Is Seidl's plan optimal for two particles with a Lorentzian repulsion?

On a continuous line, the unit cells from x = 0 to 13 have constant densities ρ = A 0.05, B 0.1, C 0.15, D 0.2, E 0.25, F 0.2, G 0.15, H 0.1, J 0.05, K 0.1, L 0.15, M 0.25, P 0.25. Pairs at distance d repel with w = 36/(d² + 36). V is the least mean repulsion of any plan, a joint distribution of the 2 positions with density ρ.

Bounds on V are rounded outwards (lower ones down, upper ones up), and percentages come from the printed numbers. Numbers after “at least” are rounded down, and those after “within” up, as is the constant κ.

With ∫xρ = 14.15 and ∫x²ρ ≈ 128.17, the mean d² of a pair is at most 2(128.17 − 200.22/2) ≈ 56.1, which would need a fixed centre of mass. As w is falling and convex in d², V ≥ 0.390.

The running totals of ρ are 0.05, 0.15, 0.3, 0.5, 0.75, 0.95, 1.1, 1.2, 1.25, 1.35, 1.5, 1.75, 2. Seidl's plan puts particles where they reach t and t + 1, for t uniform in (0, 1), moving linearly through
t | positions | repulsion, at the unrounded positions
0 | 0, 6.33 | 0.473
0.05 | 1, 6.67 | 0.529
0.1 | 1.5, 7 | 0.543
0.15 | 2, 7.5 | 0.543
0.2 | 2.33, 8 | 0.529
0.25 | 2.67, 9 | 0.473
0.3 | 3, 9.5 | 0.460
0.35 | 3.25, 10 | 0.441
0.5 | 4, 11 | 0.424
0.75 | 5, 12 | 0.424
0.95 | 6, 12.8 | 0.438
1 | 6.33, 13 | 0.448
Integrating over t gives V ≤ 0.4556361. The plan would be optimal if w were convex in d, but w is concave below d ≈ 3.46. The tangent at d = 6 stays under w down to 0, and using it on that stretch makes w convex and gives V ≥ 0.4554149. The two differ because neighbours come within 5.50.

A plan on cell centres becomes a continuous one, with the same distances, when all particles slide together across their cells. This one gives V ≤ 0.4594:
probability | cells | d | repulsion, rounded
0.05 | AG | 6 | 0.50000
0.05 | BG | 5 | 0.59016
0.05 | BH | 6 | 0.50000
0.05 | CH | 5 | 0.59016
0.05 | CJ | 6 | 0.50000
0.05 | CK | 7 | 0.42353
0.05 | DK | 6 | 0.50000
0.15 | DL | 7 | 0.42353
0.25 | EM | 7 | 0.42353
0.2 | FP | 7 | 0.42353
0.05 | GP | 6 | 0.50000

For a lower bound, take any plan and round each coordinate up or down at random, independently and without bias, to a mesh of spacing h. That adds a variance of h²/6 on average, so if w″ ≤ κ the repulsion rises by at most κh²/6 for each pair. Here w″ peaks at d² = 36, and κ = 0.0139 suffices. Whatever the plan, each cell's weight goes equally to its ends, giving node occupations m. So for any potential u on the nodes, the rounded plan costs at least the mesh bound, Σmu + min(repulsion − Σu), minimized over all their configurations. For h = 1, with an optimal u rounded:
x = 0, 1, 2, 3, 4, 5, 6, 7, 8, 9, 10, 11, 12, 13: m = 0.025, 0.075, 0.125, 0.175, 0.225, 0.225, 0.175, 0.125, 0.075, 0.075, 0.125, 0.2, 0.25, 0.125; u = 0.0765, 0.1529, 0.2431, 0.3196, 0.396, 0.4725, 0.549, 0.4725, 0.3824, 0.3059, 0.2294, 0.1529, 0.0765, 0
Rounded down, Σmu is 0.58025 and the minimum is −0.1255, with particles at 0 and 6.

Finer meshes, with upper bounds from sliding plans across cells of side h (the best of which stands for V in gap/V), give
h | nodes | mesh bound | κh²/6, rounded up | V ≥ | V ≤ | gap/V | time
1 | 14 | 0.4547 | 0.0024 | 0.4523 | 0.4594 | 1.6% | 0.01 s
1/2 | 27 | 0.45550 | 0.00058 | 0.45492 | 0.45647 | 0.34% | 0.01 s
1/4 | 53 | 0.45559 | 0.00015 | 0.45544 | 0.45586 | 0.092% | 0.02 s
1/8 | 105 | 0.455627 | 0.000037 | 0.455590 | 0.455690 | 0.022% | 0.03 s
1/16 | 209 | 0.4556335 | 0.0000091 | 0.4556244 | 0.4556497 | 0.0056% | 0.07 s
1/32 | 417 | 0.4556354 | 0.0000023 | 0.4556331 | 0.4556395 | 0.0014% | 0.2 s

The best of these bounds are 0.4556331 ≤ V ≤ 0.4556361, so Seidl's plan is within 0.00066%, but not proved optimal. Changing the range in w = s/(d² + s), and taking the better of the mesh h = 1/16 and the bounds from Seidl's plan:
s | V ≥ | V ≤ | Seidl's plan | which is
4 | 0.08597 | 0.08598 | 0.08598 | optimal, as the tangent at d = 2 leaves w unchanged at all its distances
12.25 | 0.2228 | 0.2229 | 0.2229 | optimal, as the tangent at d = 3.5 leaves w unchanged at all its distances
90.25 | 0.6676 | 0.6677 | 0.6760 | too high by at least 1.2%
324 | 0.8652 | 0.8653 | 0.8817 | too high by at least 1.8%